Laser alignment of SCl₂ at 30 GW/cm²

Treat SCl₂ as a rigid rotor with polarizabilities 10.63, 7.24 and 5.8 Å³ along its principal axes of inertia a, b and c (B3LYP/def2-TZVPPD), in a linearly polarized, nonresonant laser. With no angular momentum about the polarization, a state is a function of the polarization's direction n = (x, y, z) in that frame. In GHz, with L = −i n×∇ on the unit sphere, rounded rotational constants, a coupling of 0.3163 per Å³·GW/cm² and an isotropic shift dropped,

H = 14.7 L_x² + 2.79 L_y² + 2.35 L_z² − 45.8x² − 13.7y².

Ignoring nuclear spin, bound the ground level E, the distance δ to the lowest level that is odd under n → −n, and the alignment ⟨x²⟩. All claims are about this model, not about experiment.

Bounds, including derived ones, are rounded outwards (lower ones down, upper ones up). Percentages come from the printed numbers.

Write X = x², Y = y² and Z = z², so that X + Y + Z = 1. Since ‖(iL_x − w·yz)ψ‖² ≥ 0, L_x² ≥ w(Z − Y) − w²YZ for any real w, and cyclically for the other axes. The choices w = (−0.198, 3.366, −3.17) give

14.7 L_x² ≥ −2.9106(Z − Y) − 0.5762988YZ,
2.79 L_y² ≥ 9.39114(X − Z) − 31.61057724ZX,
2.35 L_z² ≥ −7.4495(Y − X) − 23.614915XY,

so H ≥ U ≈ −28.959X − 18.239Y − 12.302Z − 0.576YZ − 31.611ZX − 23.615XY. A quadratic on a triangle is lowest at a corner, or at a stationary point of an edge or of the inside. The corners give −28.959, −18.239 and −12.302, and the stationary points −30.728 at (0.763, 0, 0.237) and −30.720 at (0.727, 0.273, 0). Hence E ≥ −30.73, where the potential alone gives −45.8.

The table shows what each square is worth, with the other w's optimized again. If the w's add to zero, U is the local energy of the exponential of a quadratic form, as in Barta's method. Slack is the distance to the best upper bound below, −28.79882708, relative to the zero-point energy 17.0.

choice | bound | slack
all three free | −30.73 | 11%
sum zero: (−0.197, 3.4, −3.203) | −30.74 | 11%
without 14.7 L_x² | −30.79 | 12%
without 2.79 L_y² | −35.24 | 38%
without 2.35 L_z² | −34.23 | 32%

Here the third free parameter gains almost nothing over Barta's form.

From above, |x|³ has ⟨x²⟩ = 7/9 and energy 5.14·9/5 − 45.8·7/9 − 13.7/9, so E ≤ −27.89, too high by 5.3% of the zero-point energy. To converge, keep the spherical harmonics of one parity up to degree J (Ritz's upper bound), and among the rest replace the potential by −45.8. That lowers H and leaves only degree J + 2 coupled, while higher degrees lie above 2.35(J + 4)(J + 5) − 45.8.

J (even, odd) | E | odd level | δ | time
0, 1 | [−38, −19] | [−31.5, −25.0] | [−13, 13] | 10 ms
2, 3 | [−29.2, −28.1] | [−28.46, −28.30] | [−0.4, 0.9] | 9 ms
4, 5 | [−28.802, −28.787] | [−28.4210, −28.4197] | [0.366, 0.383] | 10 ms
6, 7 | [−28.798834, −28.798772] | [−28.4207712, −28.4207679] | [0.378000, 0.378067] | 20 ms
8, 9 | [−28.79882720, −28.79882708] | [−28.420770837, −28.420770831] | [0.378056, 0.378057] | 20 ms

This passes the three squares at J = 2. Without the laser δ would be 5.14, so it is now 0.074 of that. E is concave in the coefficient 45.8 of −x², with slope −⟨x²⟩. It is at least −28.4369 at 45.3 and −29.1619 at 46.3, and at most −28.7988 midway. So (−28.4369 + 28.7988)/0.5 ≤ ⟨x²⟩ ≤ (−28.7988 + 29.1619)/0.5, and the a axis of SCl₂ has 0.7238 ≤ ⟨x²⟩ ≤ 0.7262. The last Ritz state has means (0.725, 0.141, 0.134) for (X, Y, Z), uncertified.

Gaps and ratios use the printed bounds unless stated. Intermediate decimals and uncertified values are each rounded from full precision.